Nucleation of superconductivity at a surface in a reversing magnetic field

The linearized Ginzburg–Landau operator H = −∂²/∂x² + (−i∂/∂y − A(x))² + V(x) acts in the continuum half-plane, with ∂ψ/∂x = 0 at x = 0. The field B = A′ is 2 for 0 < x < 2, −0.5 for 2 < x < 3 and 1 for x > 3, and A(0) = 0. V is −0.5 for 0 < x < 2, and otherwise 0. Enclose E, the bottom of the spectrum.

Bounds are rounded outwards (lower ones down, upper ones up), and the least values of G and the parabolas' minima are rounded down. Gaps come from the printed numbers.

Here A = 2x, −½x + 5 and x + 0.5 in turn. For ψ = e^(iky)f(x), the potential for f is (A − k)² + V, with lowest level E(k).

From above, take f = −11 + 24x − 4x² on 0.5 < x < 5.5, and 0 elsewhere.
x | ∫f² | ∫f′² | ∫Af² | ∫A²f²
0.5 to 2 | 1359/5 | 312 | 17181/20 | 98613/35
2 to 3 | 8423/15 | 64/3 | 41959/20 | 1098933/140
3 to 5.5 | 2500/3 | 1000/3 | 85625/24 | 2605625/168
The best k is ⟨A⟩ ≈ 3.91483, with energy 0.4000 + 15.7060 − 15.3259 − 0.0815 (the last from V), so E ≤ 0.699.

At k = 3.8, for any continuous F, expanding ∫(f′ + Ff)² ≥ 0 bounds E(k) by the least of G = F′ − F² + (A − 3.8)² + V.
x | F | G | least
0 to 0.25 | −6.92x | 7.02 − 15.2x − 43.8864x² | 0.477
0.25 to 0.5 | −1.25 − 1.92x | 10.4575 − 20x + 0.3136x² | 0.535
0.5 to 0.75 | −2.35 + 0.28x | 8.6975 − 13.884x + 3.9216x² | 0.490
0.75 to 1 | −3.01 + 1.16x | 6.0399 − 8.2168x + 2.6544x² | 0.477
1 to 1.25 | −3.33 + 1.48x | 4.3311 − 5.3432x + 1.8096x² | 0.479
1.25 to 1.5 | −3.43 + 1.56x | 3.7351 − 4.4984x + 1.5664x² | 0.505
1.5 to 1.75 | −3.37 + 1.52x | 4.1031 − 4.9552x + 1.6896x² | 0.471
1.75 to 2 | −3.16 + 1.4x | 5.3544 − 6.352x + 2.04x² | 0.485
2 to 2.25 | −1.48 + 0.56x | −0.1904 + 0.4576x − 0.0636x² | 0.470
2.25 to 2.5 | −1.39 + 0.52x | 0.0279 + 0.2456x − 0.0204x² | 0.477
2.5 to 2.75 | −1.29 + 0.48x | 0.2559 + 0.0384x + 0.0196x² | 0.474
2.75 to 3 | −1.18 + 0.44x | 0.4876 − 0.1616x + 0.0564x² | 0.469
3 to 3.25 | −1.54 + 0.56x | 9.0784 − 4.8752x + 0.6864x² | 0.484
3.25 to 3.5 | −1.8 + 0.64x | 8.29 − 4.296x + 0.5904x² | 0.486
3.5 to 3.75 | −1.8 + 0.64x | 8.29 − 4.296x + 0.5904x² | 0.475
3.75 to 4 | −1.8 + 0.64x | 8.29 − 4.296x + 0.5904x² | 0.482
above 4 | −2.84 + 0.9x | 3.7244 − 1.488x + 0.19x² | 0.812
The boundary term has the right sign, as F(0) = 0 ≥ 0, so E(3.8) ≥ 0.469, against an uncertified estimate of 0.549.

Outside −2.5 ≤ k ≤ 6.5, |A − k| ≥ 2.5 for 0 ≤ x ≤ 3. Any zero of A − k then has 2.5 magnetic lengths of uniform field on each side. Cut out with Neumann ends, that oscillator starts above 0.98|B|, and the potential is higher everywhere else, so E(k) ≥ 0.98. In between, E(k) − k² is a minimum of functions linear in k, so it's concave and lies above its chords. Fine step potentials bound E(k) at each node:
k | E(k) ≥ | parabola below E back to the last node (rounded) | its minimum
−2.5 | 11.053 | – | –
1 | 0.682 | k² − 1.4631k + 1.1451 | 0.609 at 0.73
2 | 0.989 | k² − 2.6930k + 2.3750 | 0.561 at 1.35
3 | 0.852 | k² − 5.1370k + 7.2630 | 0.665 at 2.57
3.6 | 0.563 | k² − 7.0817k + 13.0970 | 0.559 at 3.54
3.8 | 0.549 | k² − 7.4700k + 14.4950 | 0.544 at 3.74
4.1 | 0.613 | k² − 7.68667k + 15.31833 | 0.547 at 3.84
4.7 | 0.879 | k² − 8.3567k + 18.0653 | 0.606 at 4.18
5.6 | 0.996 | k² − 10.1700k + 26.5880 | 0.730 at 5.09
6.5 | 0.999 | k² − 12.0967k + 37.3773 | 0.794 at 6.05
The weakest stretch, 3.6 to 3.8, gives E ≥ 0.544.

Finite elements at k = 3.758 give E ≤ 0.54815. Adding nodes where the bound is weakest, with each E(k) bounded to five places:
nodes | weakest k | lower | gap/max abs(B) | seconds
2 | 2.56 | −15 | 7.8 | 0.6
4 | 4.73 | −2.2 | 1.4 | 1
7 | 3.84 | 0.14 | 0.20 | 2
11 | 3.84 | 0.54721 | 4.7e-4 | 2
14 | 3.77 | 0.54803 | 6.0e-5 | 3
With 14 nodes, the parabolas stay above the unrounded upper bound outside [3.74, 3.8], so any minimizing k lies there.

At k = 3.758, ⟨x⟩ ≈ 2.71, ⟨(A − k)²⟩ ≈ 0.244 and E″ ≈ 1.2, and the regions hold 0.2009, 0.4396 and 0.3595 of the state (uncertified). The band dips at least 0.451 below the bulk Landau level 1.